Ground-state bootstrap of a Fermi–Pasta–Ulam–Tsingou chain with fixed ends

On the whole of ℝ², with ħ = 1, H = ½(p_x² + p_y²) + V and
  V = −[x² + (y − x)² + y²] + 0.5[x⁴ + (y − x)⁴ + y⁴].
Bound the ground energy E₀ on both sides.

Bounds, including derived ones, are rounded outwards (lower ones down, upper ones up). Widths and growth factors come from the printed numbers, and keep two significant digits.

Expanded, V = x⁴ − 2x³y + 3x²y² − 2xy³ + y⁴ − 2x² + 2xy − 2y². The ground state is invariant under (x, y) → (−x, −y) and (x, y) → (y, x). The partial derivatives of V are
  V_x = 4x³ − 6x²y + 6xy² − 2y³ − 4x + 2y
  V_y = −2x³ + 6x²y − 6xy² + 4y³ + 2x − 4y
Stationarity, ⟨[H, O]⟩ = 0, gives
  O = xp_x: ⟨p_x²⟩ = 4⟨x⁴⟩ − 6⟨x³y⟩ + 6⟨x²y²⟩ − 2⟨xy³⟩ − 4⟨x²⟩ + 2⟨xy⟩
So E₀ = ⟨ε⟩, with ε = 3x⁴ − 6x³y + 9x²y² − 6xy³ + 3y⁴ − 4x² + 4xy − 4y².

Every state has ⟨O†O⟩ ≥ 0, and the ground state also has ⟨O†[H, O]⟩ ≥ 0, as O cannot lower its energy. For O = ∂_x + W, with a polynomial W, these are ⟨P⟩ ≥ 0 and ⟨N⟩ ≥ 0, where
  P = xV_x + W² − W_x, N = ½V_xx − 2WV_x + 0.5|∇W|², and likewise in the other variables.

From below:
  O = ∂_x + 0.8x − 0.2y: P₁ = 4x⁴ − 6x³y + 6x²y² − 2xy³ − 3.36x² + 1.68xy + 0.04y² − 0.8
  O = ∂_y − 0.2x + 0.8y: P₂ = −2x³y + 6x²y² − 6xy³ + 4y⁴ + 0.04x² + 1.68xy − 3.36y² − 0.8
  ε − 0.5P₁ − 0.5P₂ = x⁴ − 2x³y + 3x²y² − 2xy³ + y⁴ − 2.34x² + 2.32xy − 2.34y² + 0.8
This equals −0.62 + vᵀGv, where the positive pivots of G's Gaussian elimination show that it is a sum of squares:
  v = (y², xy, x², 1), G = [1, −1, 0.99, −1.17; −1, 1.02, −1, 1.16; 0.99, −1, 1, −1.17; −1.17, 1.16, −1.17, 1.42], pivots ≈ 1.0, 0.020, 0.015, 0.027
Hence E₀ ≥ −0.62.

From above:
  O = ∂_x + 3x − 0.1y: N₃ = −24x⁴ + 36.8x³y − 37.2x²y² + 13.2xy³ − 0.4y⁴ + 30x² − 18.8xy + 3.4y² + 2.505
  O = ∂_y − 0.1x + 3y: N₄ = −0.4x⁴ + 13.2x³y − 37.2x²y² + 36.8xy³ − 24y⁴ + 3.4x² − 18.8xy + 30y² + 2.505
  −ε − 0.13N₃ − 0.13N₄ = 0.172x⁴ − 0.5x³y + 0.672x²y² − 0.5xy³ + 0.172y⁴ − 0.342x² + 0.888xy − 0.342y² − 0.6513
This equals −1 + Σ vᵀGv:
  v = (y², xy, x², 1), G = [0.172, −0.25, 0.085, −0.1985; −0.25, 0.502, −0.25, 0.392; 0.085, −0.25, 0.172, −0.1985; −0.1985, 0.392, −0.1985, 0.3487], pivots ≈ 0.17, 0.14, 0.015, 0.040
  v = (y, x), G = [0.055, 0.052; 0.052, 0.055], pivots ≈ 0.055, 0.0058
Hence E₀ ≤ 1.

Give weight 1 to x and y and weight 2 to each momentum. Both conditions, for all O up to a total weight, and stationarity, for products of two such O, form a semidefinite program in the moments. Its least and greatest ⟨H⟩ bound E₀, and its duals are checked exactly. The width between the bounds is relative to the zero-point energy, E₀ − min V ≈ 1.14.

constraints | free moments | lower | upper | width | seconds
⟨V⟩ with position moments only | 5 | −1.0001 | none | — | 0.02
weight 2, without ⟨O†[H, O]⟩ ≥ 0 | 5 | −0.573 | none | — | 0.02
weight 2 (8 operators) | 5 | −0.573 | 0.620 | 1.0 | 0.04
weight 3 (16 operators) | 10 | 0.117 | 0.408 | 0.26 | 0.05
weight 4 (30 operators) | 16 | 0.14090 | 0.160 | 0.017 | 0.1
weight 5 (50 operators) | 25 | 0.1410569 | 0.141126 | 6.1×10⁻⁵ | 0.2
weight 6 (80 operators) | 35 | 0.14105881 | 0.14105926 | 3.9×10⁻⁷ | 0.8
weight 7 (120 operators) | 49 | 0.14105884 | 0.14105885 | 8.8×10⁻⁹ | 2

Trial states give E₀ ≤ 0.348 (Hartree product) and E₀ ≤ 0.14105885 (44 oscillator states a variable). The bootstrap's upper bound passes the first at weight 4.

With constraints left out at weight 5, each bound's distance from the opposite end of the best interval, [0.14105884, 0.14105885], grows by the factor in brackets:

restriction | lower | upper
no product of two momenta | 0.14084 (×110) | 0.152 (×160)
no O above weight 2 mixes variables | 0.088 (×27000) | 0.334 (×2900)
⟨O†O⟩ only without momenta | 0.14063 (×220) | 0.153 (×180)
⟨O†[H, O]⟩ ≥ 0 only to weight 4, stationarity kept | 0.14090 (×81) | 0.160 (×280)
⟨O†O⟩ only to weight 4 | 0.141034 (×13) | 0.1459 (×72)

The same constraints bound other means. The further columns are uncertified.

mean of | certified at weight 5 | a loose optimum at weight 2, without ⟨O†[H, O]⟩ ≥ 0 | Hartree product state
x² | [0.52413, 0.52418] | 0.68 | 0.37
xy | [0.20888, 0.20893] | 0.18 | 0 within 10⁻⁴
x⁴ | [0.67246, 0.67254] | 0.76 | 0.35
p_x² | [0.65362, 0.65370] | 0.40 | 0.72

The covariance of x and y is in [0.20888, 0.20893], so they are correlated. O = x + y − 0.06x³ − 0.07x²y − 0.07xy² − 0.06y³ has zero mean, ⟨O[H, O]⟩ ≤ 0.7359 and ⟨O²⟩ ≥ 1.12, so E₁ − E₀ ≤ 0.658 (diagonalization gives 0.654). The variance of x is at least 0.524, so the dipole sum rule makes its polarizability at least 4 × 0.524² ≥ 1.098.